Temple's bound for an excited level of Be₂H₅¹²⁺ as a piece of the face-centred cubic lattice

Nuclei 1–7, of charges 1, 1, 1, 4, 4, 1, 1, are fixed at (0,1,0), (0,1,2), (0,2,1), (1,0,0), (1,0,2), (1,1,1) and (2,2,1), in units of 1.2/√2. An electron in ℝ³, at distances r₁, …, r₇ from them, has H = −½Δ − 1/r₁ − 1/r₂ − 1/r₃ − 4/r₄ − 4/r₅ − 1/r₆ − 1/r₇ in atomic units. We enclose the lowest level E that transforms like z under Cs, about the centroid, from a trial function's mean ⟨H⟩ and variance σ².

Bounds are rounded outwards (lower ones down, upper ones up), and gaps come from the printed numbers. Each basis's ⟨H⟩ and Eckart's numerator are rounded up, and ρ and Eckart's denominator down.

The point group Cs makes the sites within {1,2} and {4,5} equivalent. The distances, which the sums use unrounded, are
site | to 1 | to 2 | to 3 | to 4 | to 5 | to 6 | to 7 | others' charge/distance, summed
1 | 0 | 1.70 | 1.2 | 1.2 | 2.08 | 1.2 | 2.08 | 7.99
3 | 1.2 | 1.2 | 0 | 2.08 | 2.08 | 1.2 | 1.70 | 6.94
4 | 1.2 | 2.08 | 2.08 | 0 | 1.70 | 1.2 | 2.08 | 5.47
6 | 1.2 | 1.2 | 1.2 | 1.2 | 1.2 | 0 | 1.2 | 10.0
7 | 2.08 | 2.08 | 1.70 | 2.08 | 2.08 | 1.2 | 0 | 6.23

All trial functions below have E's symmetry. If ρ is at most the next level of that symmetry, then ⟨(H−E)(H−ρ)⟩ ≥ 0, so E ≥ ⟨H⟩ − σ²/(ρ − ⟨H⟩) once ⟨H⟩ < ρ. Birman–Schwinger with N Sturmian shells on each of the 7 sites and a bounded tail certifies these floors under the first three such levels:
N | lowest | second | third | time
2 | −24.5 | −12.9 | −12.5 | 40 ms
4 | −17.0 | −8.42 | −7.51 | 60 ms
6 | −14.7 | −7.77 | −6.71 | 0.2 s
8 | −14.0 | −7.62 | −6.61 | 1.0 s
10 | −13.74 | −7.564 | −6.585 | 4.9 s
So take ρ = −7.57.

As a first trial function u, add up
2e^(−1.5rᵢ²) + 10e^(−8rᵢ²) + 7e^(−50rᵢ²) for i = 4, and its negative for i = 5.
With T = −½Δ and V = T − H, normalized u has ⟨T⟩ = 9.10, ⟨V⟩ = 22.33, ‖Tu‖² = 274.7, 2⟨Tu,Vu⟩ = 780.1 and ⟨V²⟩ = 748.9. So ⟨H⟩ is in [−13.24, −13.23] and σ² = ‖Hu‖² − ⟨H⟩² ≈ 274.7 − 780.1 + 748.9 − 175.1, from unrounded integrals, is at most 68.5, which gives E ≥ −13.24 − 68.5/5.66 ≥ −25.4.

Now give each site Gaussians with exponents 0.15×2.5ʲ, j = 0–32 for s, 0–16 for p, 0–7 for d and 2–5 for f, and keep their combinations of that symmetry; the interval integrals take 55 s. Temple uses the Ritz vector, and Lehmann's bound is Temple's maximized over the basis, which grows in j or in angular momentum, whichever gives the smaller σ². The split is the percentage of σ² within 0.03 of a site, from 0.03 to 0.3, and beyond 0.3 (uncertified).
basis | size | ⟨H⟩ | σ² ≤ | split | Temple | Lehmann | its gap/(−E)
s, j≤4 | 10 | −12.61 | 67.9 | 39/53/8 | −26.1 | −18.9 | 47%
s, j≤7 | 16 | −13.36 | 49.1 | 87/12/1 | −21.9 | −17.5 | 31%
s, j≤11 | 24 | −13.38 | 10.1 | 96/1/3 | −15.2 | −14.8 | 11%
s, j≤16 | 34 | −13.385 | 1.40 | 74/4/22 | −13.63 | −13.62 | 1.8%
s, j≤21 | 44 | −13.3852 | 0.467 | 23/11/66 | −13.466 | −13.458 | 0.54%
sp, j≤21 | 197 | −13.4226 | 0.118 | 87/1/12 | −13.443 | −13.443 | 0.15%
sp, j≤26 | 207 | −13.42269 | 0.0254 | 42/3/55 | −13.4271 | −13.4268 | 0.031%
spd, j≤26 | 335 | −13.42344 | 0.0119 | 88/2/10 | −13.4255 | −13.4255 | 0.015%
spd, j≤32 | 347 | −13.423440 | 0.00214 | 32/9/59 | −13.42381 | −13.42378 | 0.0025%
spdf, j≤32 | 439 | −13.423464 | 0.00135 | 52/10/38 | −13.42370 | −13.42369 | 0.0017%
In the last row Temple's bound is 0.00135/5.85 ≈ 0.00023 under ⟨H⟩, and beats the Sturmian floor −13.74.

Raising the top exponent from 3576 to 349246 divides σ² by 7.2 and lifts Temple's bound by 1.6, while the unrounded ⟨H⟩ moves by 0.0001. A missing cusp costs variance in proportion to (charge × ψ)² at the site. The best ψ has |ψ| = 0.051 at {1,2}, |ψ| < 0.0001 at {3}, |ψ| = 3.2 at {4,5}, |ψ| < 0.0001 at {6} and |ψ| < 0.0001 at {7}, which, counting every site, predicts shares of <1%, <1%, 100%, <1% and <1%; within 0.03 of the sites, the row s, j≤11 has <1%, <1%, 100%, <1% and <1%. In the row s, j≤4, Lehmann's vector cuts Temple's error, measured from −13.423464, 2.3-fold although only 48% of it is the wanted state; 27% is the last row's second Ritz state, at −7.51.

Leaving out some of the 439 functions moves the two unrounded bounds as follows:
left out | ⟨H⟩ rises by | Lehmann falls by
j>11 | 0.00010 | 0.61
exponents up to 0.375 | 1.6×10⁻⁶ | 5.3×10⁻⁶
p | 0.0037 | 0.0094
d | 0.00051 | 0.0011
f | 2.3×10⁻⁵ | 9.1×10⁻⁵
those on {1,2} | 0.00016 | 0.00027
those on {3} | 2.0×10⁻⁷ | 6.6×10⁻⁷
those on {4,5} | 2.3 | 2.2
those on {6} | 3.4×10⁻⁵ | 0.00015
those on {7} | 1.1×10⁻⁶ | 3.9×10⁻⁶

With ρ = −12.9 from N = 2, Temple's last gap would be 0.0026 in place of 0.00023. Lehmann's method with two levels under ρ = −6.59 gives E ≥ −13.42366. Its floor for the second level of this symmetry, with the second Ritz value, puts that level in [−7.50966, −7.50906], which is [5.91380, 5.91460] above E. By Eckart's inequality, at most (⟨H⟩ − E)/(ρ − E) ≤ 0.00020/5.85 ≤ 3.5×10⁻⁵ of the last Ritz vector's squared norm lies outside the true state. Altogether −13.42366 ≤ E ≤ −13.423464.